Bound states of a waveguide junction with four leads

· · · · ↑ · A · · ·
← B · · C D E F G H
· I · · · J · · · ↓
· K L M N O · · · ·
← P Q R · S · · · ·

The lettered columns are 3, 3, 4, 5, 4, 3, 5, 3 and 5 wide, and the rows, from the top, 4, 4, 4, 3 and 4 high. Each arrow continues its row or column to infinity. With hard walls, bound the eigenvalues λₙ of −∇² below the continuum.

Bounds are rounded outwards (lower ones down, upper ones up). Gaps and binding energies come from the printed numbers.

The leads are 4 and 5 wide, so the continuum's edge is π²/25 = 0.3947842. Hersch's method gives each shared border its own number p, and adds p∫ψ² over that border to the energy on one side and −p∫ψ² on the other, which changes nothing in total. Each piece then separates into intervals with these Robin coefficients at their ends (∞ at walls), and λ₁ is at least the lowest piece's level. The table gives each interval's two coefficients and its ground state, with rounded constants and coordinates measured within the piece, and adds up the exact levels, each rounded down.

piece | x ends: ground state | y ends: ground state | level ≥
A | (∞, ∞): sin(πx/3) | (−0.9, ∞): sinh(0.899(4−y)) | 1.096 − 0.808 = 0.288
B | (0.59, ∞): sin(0.747(3−x)) | (−0.54, ∞): sinh(0.524(4−y)) | 0.557 − 0.275 = 0.282
C | (∞, −0.22): sinh(0.111x) | (∞, 0.35): sin(0.537y) | −0.013 + 0.288 = 0.275
D | (0.22, 0.37): cos(0.346x − 0.57) | (0, ∞): cos(πy/8) | 0.119 + 0.154 = 0.273
E | (−0.37, 0.58): sinh(0.348(3−x) + 0.69) | (∞, 0.9): sin(0.632y) | −0.121 + 0.399 = 0.278
F | (−0.58, 0.57): cosh(0.580(5−x) + 2.4) | (∞, ∞): sin(πy/4) | −0.337 + 0.616 = 0.279
G | (−0.57, 0.22): cosh(0.586(3−x) + 0.40) | (∞, ∞): sin(πy/4) | −0.343 + 0.616 = 0.273
H | (−0.22, ∞): sinh(0.111(5−x)) | (0.35, ∞): sin(0.537(4−y)) | −0.013 + 0.288 = 0.275
I | (∞, ∞): sin(πx/3) | (−0.9, 0.54): cosh(0.900(4−y) + 0.69) | 1.096 − 0.811 = 0.285
J | (∞, ∞): sin(πx/4) | (−0.57, 0): cosh(0.581(4−y)) | 0.616 − 0.338 = 0.278
K | (∞, −0.06): sin(0.482x) | (−0.18, 0.9): sin(0.212(3−y) + 0.23) | 0.232 + 0.044 = 0.276
L | (0.06, 0.12): cos(0.238x − 0.25) | (−0.08, ∞): sin(0.467(3−y)) | 0.056 + 0.218 = 0.274
M | (−0.12, 0.9): sin(0.204(4−x) + 0.22) | (−0.06, ∞): sin(0.482(3−y)) | 0.041 + 0.232 = 0.273
N | (−0.9, 0.28): cosh(0.900(5−x) + 0.32) | (∞, ∞): sin(πy/3) | −0.811 + 1.096 = 0.285
O | (−0.28, ∞): sinh(0.152(4−x)) | (0.59, 0.57): cos(0.545y − 0.83) | −0.024 + 0.296 = 0.272
P | (0.59, −0.15): sin(0.200x + 0.33) | (∞, 0.18): sin(0.482y) | 0.040 + 0.232 = 0.272
Q | (0.15, 0.11): cos(0.285x − 0.49) | (∞, 0.08): sin(0.438y) | 0.081 + 0.191 = 0.272
R | (−0.11, ∞): sin(0.307(4−x)) | (∞, 0.06): sin(0.428y) | 0.093 + 0.182 = 0.275
S | (∞, ∞): sin(πx/4) | (∞, −0.59): sinh(0.579y) | 0.616 − 0.335 = 0.281

The leads at B and P, with p = −0.59, have π²/16 − 0.59² ≥ 0.268 and the leads at C and H, with p = −0.35, have π²/25 − 0.35² ≥ 0.272. So λ₁ ≥ 0.268.

Cutting off a lead 1.5 widths down with a Robin wall of coefficient κ leaves a tail that costs at least its threshold minus κ². So λₙ is at least the smaller of that and the cut region's n-th level, which finite elements bound by Lehmann–Goerisch. The same functions, with tails that decay at the rate κ, give upper bounds. Binding is the edge minus the upper bound.

n | widest lead's κ | lower | upper | binding/edge | gap/binding
1 | 0.3347 | 0.282699 | 0.282701 | 28.4% | 0.0018%

Neumann cuts 0.5 widths down the leads (Robin ones in narrower leads) leave level 2 at or above 0.3982, so exactly one level lies below the edge. The maps give the trial probabilities in percent (uncertified).

n = 1, with 1% in the leads:
 ·  ·  ·  ·  · <1  ·  ·  ·
<1  ·  · <1 <1 <1 <1 <1 <1
<1  ·  ·  · <1  ·  ·  ·  ·
 7 19 10 <1 <1  ·  ·  ·  ·
14 32 17  · <1  ·  ·  ·  ·